The ground-state spin of spins 1/2 on a square orthobicupola

All 16 sites have spin s = 1/2. H = Σ J Sᵢ·Sⱼ over 32 bonds:
J = 1 on the path 1–2–…–8, 1–8, 1–9, 1–13, 2–9, 2–13, 3–10, 3–14, 4–10, 4–14, 5–11, 5–15, 6–11, 6–15, 7–12, 7–16, 8–12, 8–16, 9–10, 9–12, 10–11, 11–12, 13–14, 13–16, 14–15, 15–16
Without diagonalizing, which total spin from 0 to 8 has the least energy E(S)? M is the total Sᶻ.

Bounds are rounded outwards (lower ones down, upper ones up). Differences and the percentage come from the printed bounds.

Lieb–Mattis fails on the loop 1–2–9–1, with its 3 antiferromagnetic bonds. A best collinear state turns 3, 4, 7, 8, 9, 11, 13, 15 down and frustrates 1–2, 3–4, 5–6, 7–8, for an energy −8 + 2×1 = −6 and |M| = 0.

S(A) sums the spins on the sites A, and a ⊗ b → c gives the sizes of two spins and of their sum. In a coupled state Sᵢ acts as gᵢS(A) (projection theorem), with g = 1 at first. Joining A to B adds the energy K times the product S(A)·S(B), where K = Σ J gᵢgⱼ over the bonds between them:
  Align S(1,12,16) to 3/2: g = 1/3.
  Align S(3,9,13) to 3/2: g = 1/3.
  Align S(5,10,14) to 3/2: g = 1/3.
  Align S(7,11,15) to 3/2: g = 1/3.
  S₂ with S(3,9,13), 1/2 ⊗ 3/2 → 1: product (2 − 0.75 − 3.75)/2 = −1.25, K = 3×1×(1/3) = 1, energy −1.25; g scales by (0.75 − 1.25)/2 = −1/4 and 5/4.
  S(1,12,16) with S₈, 3/2 ⊗ 1/2 → 1: product (2 − 3.75 − 0.75)/2 = −1.25, K = 3×1×(1/3) = 1, energy −1.25; g scales by (3.75 − 1.25)/2 = 5/4 and −1/4.
  S₆ with S(7,11,15), 1/2 ⊗ 3/2 → 1: product (2 − 0.75 − 3.75)/2 = −1.25, K = 3×1×(1/3) = 1, energy −1.25; g scales by (0.75 − 1.25)/2 = −1/4 and 5/4.
  S(2,3,9,13) with S(6,7,11,15), 1 ⊗ 1 → 2: product (6 − 2 − 2)/2 = 1, K = 0, energy 0; g scales by 1/2 and 1/2.
  S₄ with S(5,10,14), 1/2 ⊗ 3/2 → 1: product (2 − 0.75 − 3.75)/2 = −1.25, K = 3×1×(1/3) = 1, energy −1.25; g scales by (0.75 − 1.25)/2 = −1/4 and 5/4.
  S(1,8,12,16) with S(4,5,10,14), 1 ⊗ 1 → 2: product (6 − 2 − 2)/2 = 1, K = 0, energy 0; g scales by 1/2 and 1/2.
  S(1,4,5,8,10,12,14,16) with S(2,3,6,7,9,11,13,15), 2 ⊗ 2 → 0: product (0 − 6 − 6)/2 = −6, K = 4×1×(−1/8)×(5/24) + 16×1×(5/24)×(5/24) = 85/144, energy −85/24.
So min E ≤ −4×1.25 − 85/24 = −205/24, with S = 0. A matrix-product state certifies E(0) ≤ −9.4523. Any sector with a lower bound above that is out.

Split H − 2M into solvable pieces and their symmetry images, whose minima add up to a lower bound. M′ is a piece's own M:
  0.25 S(1,2,9)² − 0.5M′ is least at spin 1/2: 0.25×0.75 − 0.5×(1/2) = −0.0625 [8 images]
  0.5 S(1,12)·S(8,9) − 0.5M′ is least at 1 ⊗ 1 → 0: 0.5×(−2) − 0.5×0 = −1 [8 images]
  0.5 S(9,11)·S(10,12) − 0.5M′ is least at 1 ⊗ 1 → 0: 0.5×(−2) − 0.5×0 = −1; likewise S(13,15)·S(14,16)
Bonds in several pieces get their full J: 2×0.5 = 1 on 1–2, 1–8, 1–9, 9–10 (and bonds equivalent by symmetry). The pieces' fields total 4×0.5 = 2 on every site. Subtract the squares' s(s+1) terms, 4.5. The sum is −8×0.0625 − 8×1 − 2×1 − 4.5 = −15, so at M = S, E(S) ≥ −15 + 2S. That reaches −9.4523 at S ≈ 2.77, and excludes S ≥ 3.

A moment bound minimizes ⟨H⟩ requiring only ⟨O†O⟩ ≥ 0 for spin polynomials O of a given degree (at degree 3, scalars and vectors on connected sites), and that S² acts as S(S+1) in the moments used. Optimality adds two facts about a sector's lowest state: ⟨[H, Sᵢ·Sⱼ×Sₖ]⟩ = 0, and ⟨[O, [H, O]]⟩ ≥ 0 for O = Σ c Sᵢ·Sⱼ. Certified bounds on E(S) (costs are for S = 0), with a dash where one wasn't run:
S | multiplets | degree 1 (15 moments, <0.1 s) ≥ | degree 2 (431, 0.5 s) ≥ | + optimality (431, 0.8 s) ≥ | + degree 3 (2103, 9 s) ≥ | trial ≤
0 | 1430 | −18.0001 | −9.6526 | −9.5782 | −9.4821 | −9.4523
1 | 3432 | −17.5831 | −9.2053 | −9.1063 | −8.9967 | −8.8903
2 | 3640 | −16.7475 | −8.2272 | – | – | –
3 | 2548 | −15.4898 | −6.7276 | – | – | –
The spins not listed are already excluded.

Degree 1 removes none; degree 2 removes S = 1 and 2. E(0) is enclosed to 0.0298 (0.32% of 9.4523). So the ground state has S = 0, as the collinear state suggests. The lowest level of another spin lies between −8.9967 + 9.4523 = 0.4556 and −8.8903 + 9.4821 = 0.5918 higher. In H − hM, no higher spin crosses before h = 0.4556.

Uncertified, symmetrized ⟨Sᵢ·Sⱼ⟩ at S = 0 in the last relaxation (trial state in brackets), for one bond of each symmetry class: 0.12 (0.12) on 1–2, −0.51 (−0.51) on 1–8, −0.32 (−0.32) on 1–9, −0.35 (−0.35) on 9–10.